A one-dimensional cluster ABC with contact forces

The real line holds one particle A of mass 1, one particle B of mass 3 and one particle C of mass 3. H = Σpᵢ²/2mᵢ + Σgᵢⱼδ(xᵢ − xⱼ) over three pairs (ħ = 1), where g(AB) = −2, g(AC) = −3 and g(BC) = −1. Is ABC stable, and where is the bottom E of its spectrum?

Decimal bounds, including those on the margin of stability, are rounded outwards (lower ones down, upper ones up). Percentages come from the printed bounds.

A pair of reduced mass μ has the cusp exp(−κ|x|), with κ = −μg: κ(AB) = 2 × 3/4 = 3/2, κ(AC) = 3 × 3/4 = 9/4 and κ(BC) = 1 × 3/2 = 3/2. So AB is bound at −½ × 3/2 × 2 = −3/2, AC is bound at −½ × 9/4 × 3 = −27/8 and BC is bound at −½ × 3/2 × 1 = −3/4.

Hall–Post: the internal kinetic energy is the sum of the pairs' relative ones with weights (mᵢ + mⱼ)/7, and each weight divides that pair's energy. That gives E ≥ −(3/2)/(4/7) − (27/8)/(4/7) − (3/4)/(6/7) = −301/32 ≥ −9.4063.

Barta: E is at least the least Hψ/ψ of any positive ψ. The product ψ of the three cusps cancels every δ, and decays in each gap at the rate a = Σκ of the pairs spanning it. With vᵢ = −∂ᵢ ln ψ/mᵢ, the three orderings up to reflection have
ordering | a | v | Hψ/ψ = −Σ½mv² | probability
ABC | 15/4, 15/4 | −15/4, 0, 5/4 | −225/32 − 75/32 = −75/8 | 2/7
ACB | 15/4, 3 | −15/4, 1/4, 1 | −225/32 − 3/32 − 3/2 = −69/8 | 5/14
BAC | 3, 15/4 | −1, −3/4, 5/4 | −3/2 − 9/32 − 75/32 = −33/8 | 5/14
The least value, in ABC, proves E ≥ −75/8 = −9.3750. The probabilities go as 1/Πa, and averaging gives E ≤ −405/56 ≤ −7.2321.

The v need not be a gradient. Squaring ∂ᵢ + mᵢvᵢ proves E ≥ −max Σ½mv² whenever the separation speeds of two neighbours, before and after their exchange, add up to at least −2g: 4 for AB, 6 for AC and 2 for BC. The optimum rounds to this, with v reversed and negated in mirror images.
ordering | v | Σ½mv²
ABC | −3.33, −0.02, 1.13 | 7.4604
ACB | −3.45, 0.15, 1 | 7.485
BAC | −1.42, −0.73, 1.67 | 7.4744
In ACB, for instance, AC has 3.6 + 2.4 = 6 with CAB and CB has 0.85 + 1.15 = 2 with ABC. Hence E ≥ −7.485.

For an upper bound, let the rate in a gap depend freely on the two groups that it separates: a = 3.5 for A–BC, 3.4 for B–AC and 4.1 for C–AB.
ordering | probability | v | Σ½mv² | contacts Σga
ABC | 0.3091 | −3.5, −0.2, 41/30 | 8.987 | −7 − 4.1 = −11.1
ACB | 0.3727 | −3.5, 1/30, 17/15 | 8.053 | −10.5 − 3.4 = −13.9
BAC | 0.3182 | −17/15, −0.7, 41/30 | 4.973 | −6.8 − 12.3 = −19.1
The unrounded entries give E ≤ −7.3272, and sums of 3, 8 and 24 such functions give −7.3506, −7.3675 and −7.3712 (0.48 s).

Against E ≤ −7.3712, relative gaps are 28% for Hall–Post, 27% for Barta and 1.4% for the unrounded v, whose bound is −7.4738 (5 ms). Uncertified, the optimum's multipliers (and the trial state) give probability 0.389 (0.376) to ACB, 0.343 (0.320) to ABC and 0.268 (0.304) to BAC, while ⟨δ⟩ is 2.29 (2.20) for AB, 2.68 (2.63) for AC and 2.33 (2.46) for BC.

Thresholds are −27/8 for B + AC, −3/2 for C + AB and −3/4 for A + BC. So ABC is stable, by at least 3.9962 and at most 4.0988, against B + AC.